Ising chain, with J₁, J₃, J₄, K and h

An infinite chain has spins σ = ±1. The energy is the sum over i of w = J₁σᵢ₋₁σᵢ + J₃σᵢ₋₃σᵢ + J₄σᵢ₋₄σᵢ + Kσᵢ₋₃σᵢ₋₂σᵢ₋₁σᵢ − hσᵢ. Bound the least energy per site, E₀, over all sequences, for (J₁, J₃, J₄, K, h) = (2, 1, 2, −1, 2) and (3, 3, 2, 2, 5).

A sequence is a walk v → v′ on 16 states, the last four symbols, and w(x) is the cost of appending x. For any function u, u(v′) − u(v) telescopes, so E₀ ≥ min [w + u(v′) − u(v)] over all steps. Any cycle's mean cost is an upper bound, and the best u reaches the minimum mean cycle.

For (2, 1, 2, −1, 2), no step is cheaper than appending + to −−+−, so E₀ ≥ −2 − 1 − 2 − 1 − 2 = −8. Howard's policy iteration chooses one step p from each state, at first the cheapest. It keeps the best cycle, reroutes the states that miss it, and solves u(v) = w − (cycle mean) + u(v′) along p. The next round takes the steps of least w + u(v′). The table gives each round's p, after rerouting, and its u.

v | w(+) | w(−) | p₁ | u₁ | p₂ | u₂
++++ | 2 | −2 | − | 18/5 | − | 18/5
+++− | 0 | 0 | + | 14/5 | + | 14/5
++−+ | 4 | −4 | − | 0 | − | 0
++−− | −2 | 2 | + | 44/5 | + | 4/5
+−++ | 2 | −2 | − | −2/5 | − | −2/5
+−+− | −4 | 4 | + | 6/5 | + | 6/5
+−−+ | 0 | 0 | + | 8 | − | 0
+−−− | −2 | 2 | + | 24/5 | + | 16/5
−+++ | −2 | 2 | + | 22/5 | + | 22/5
−++− | −4 | 4 | + | −6/5 | + | −6/5
−+−+ | 0 | 0 | + | 12/5 | + | 12/5
−+−− | −6 | 6 | + | 24/5 | + | −16/5
−−++ | −2 | 2 | + | 26/5 | − | 18/5
−−+− | −8 | 8 | + | −14/5 | + | −14/5
−−−+ | −4 | 4 | + | 4 | + | 12/5
−−−− | −6 | 6 | + | 4/5 | + | −4/5

Gaps are relative to the full range of the energy per site, from the minimum to the maximum mean cycle, 44/5.
Round 1: repeating (−++−+) gives E₀ ≤ −14/5. The worst step, +−−+ → −−+−, gives E₀ ≥ −14/5 − 8 = −54/5, a gap of 91%.
Round 2: repeating (−++−+) gives E₀ ≤ −14/5. Take u = u₂. Then no excess Δ = w + u(v′) − u(v) + 14/5 is negative:

v | u | Δ(+) | Δ(−)
++++ | 18/5 | 24/5 | 0
+++− | 14/5 | 0 | 4/5
++−+ | 0 | 32/5 | 0
++−− | 4/5 | 0 | 36/5
+−++ | −2/5 | 48/5 | 0
+−+− | 6/5 | 0 | 12/5
+−−+ | 0 | 32/5 | 0
+−−− | 16/5 | 0 | 4/5
−+++ | 22/5 | 0 | 16/5
−++− | −6/5 | 0 | 44/5
−+−+ | 12/5 | 0 | 8/5
−+−− | −16/5 | 0 | 76/5
−−++ | 18/5 | 8/5 | 0
−−+− | −14/5 | 0 | 52/5
−−−+ | 12/5 | 0 | 8/5
−−−− | −4/5 | 0 | 44/5

Δ vanishes along +−+− → −+−+ → +−++ → −++− → ++−+ → +−+−, which repeats (++−+−), so E₀ = (J₃ + K − 3J₁ − 3J₄ − h)/5 = −14/5. No other cycle ties. A cheapest fault, …(++−+−) +− (++−+−)…, pays 8/5 on −+−+ → +−+−. Now vary K alone. As E₀ is concave, certificates at the crossings and limits (not shown) prove the whole table.

a ground state | E₀ | range
(+−) | K − 1 | K ≤ −2
(++−+−) | (K − 13)/5 | −2 ≤ K ≤ 1/2
(++−+−−+−) | −5/2 | 1/2 ≤ K ≤ 19/6
(+++−+−−+−) | (−13 − 3K)/9 | 19/6 ≤ K ≤ 11/3
(+++−) | 1 − K | K ≥ 11/3

For (3, 3, 2, 2, 5), no step is cheaper than appending + to −−−−, so E₀ ≥ −3 − 3 − 2 − 2 − 5 = −15.

v | w(+) | w(−) | p₁ | u₁ | p₂ | u₂
++++ | 5 | −5 | − | −4/3 | − | −4/3
+++− | −5 | 5 | + | 0 | + | 0
++−+ | 1 | −1 | − | 4/3 | − | 4/3
++−− | −1 | 1 | + | 8/3 | − | −20/3
+−++ | −5 | 5 | + | 4/3 | + | 4/3
+−+− | −7 | 7 | + | −4/3 | + | −4/3
+−−+ | −1 | 1 | + | 0 | − | −2/3
+−−− | −11 | 11 | + | −34/3 | + | −34/3
−+++ | 1 | −1 | − | 8/3 | − | 8/3
−++− | −9 | 9 | + | −4 | + | −4
−+−+ | −3 | 3 | + | 2 | + | 2
−+−− | −5 | 5 | + | −4/3 | − | −8/3
−−++ | −9 | 9 | + | −8/3 | + | −8/3
−−+− | −11 | 11 | + | −16/3 | + | −16/3
−−−+ | −5 | 5 | + | −4 | + | −4
−−−− | −15 | 15 | + | −46/3 | + | −46/3

Gaps are relative to the full range, 56/3.
Round 1: repeating (+−+++−) gives E₀ ≤ −11/3. The worst step, ++−− → +−−−, gives E₀ ≥ 1 − 34/3 − 8/3 = −13, a gap of 50%.
Round 2: repeating (+−+++−) gives E₀ ≤ −11/3. Take u = u₂. Then no excess Δ = w + u(v′) − u(v) + 11/3 is negative:

v | u | Δ(+) | Δ(−)
++++ | −4/3 | 26/3 | 0
+++− | 0 | 0 | 2
++−+ | 4/3 | 14/3 | 0
++−− | −20/3 | 26/3 | 0
+−++ | 4/3 | 0 | 10/3
+−+− | −4/3 | 0 | 28/3
+−−+ | −2/3 | 2/3 | 0
+−−− | −34/3 | 0 | 32/3
−+++ | 8/3 | 2/3 | 0
−++− | −4 | 0 | 10
−+−+ | 2 | 0 | 10/3
−+−− | −8/3 | 2/3 | 0
−−++ | −8/3 | 0 | 34/3
−−+− | −16/3 | 0 | 52/3
−−−+ | −4 | 0 | 22/3
−−−− | −46/3 | 0 | 56/3

Δ vanishes along +−+− → −+−+ → +−++ → −+++ → +++− → ++−+ → +−+−, which repeats (+++−+−), so E₀ = (J₄ − J₁ − J₃ − K − h)/3 = −11/3. No other cycle ties. A cheapest fault, …(+++−+−) ++++−+− (+++−+−)…, pays 2/3 on −+++ → ++++. Now vary h ≥ 0 alone.

a ground state | E₀ | range
(+++−−−) | −10/3 | 0 ≤ h ≤ 4
(+++−+−) | (−6 − h)/3 | 4 ≤ h ≤ 6
(++++−+−) | (−10 − 3h)/7 | 6 ≤ h ≤ 32/3
(++++−) | (2 − 3h)/5 | 32/3 ≤ h ≤ 24
(+) | 10 − h | h ≥ 24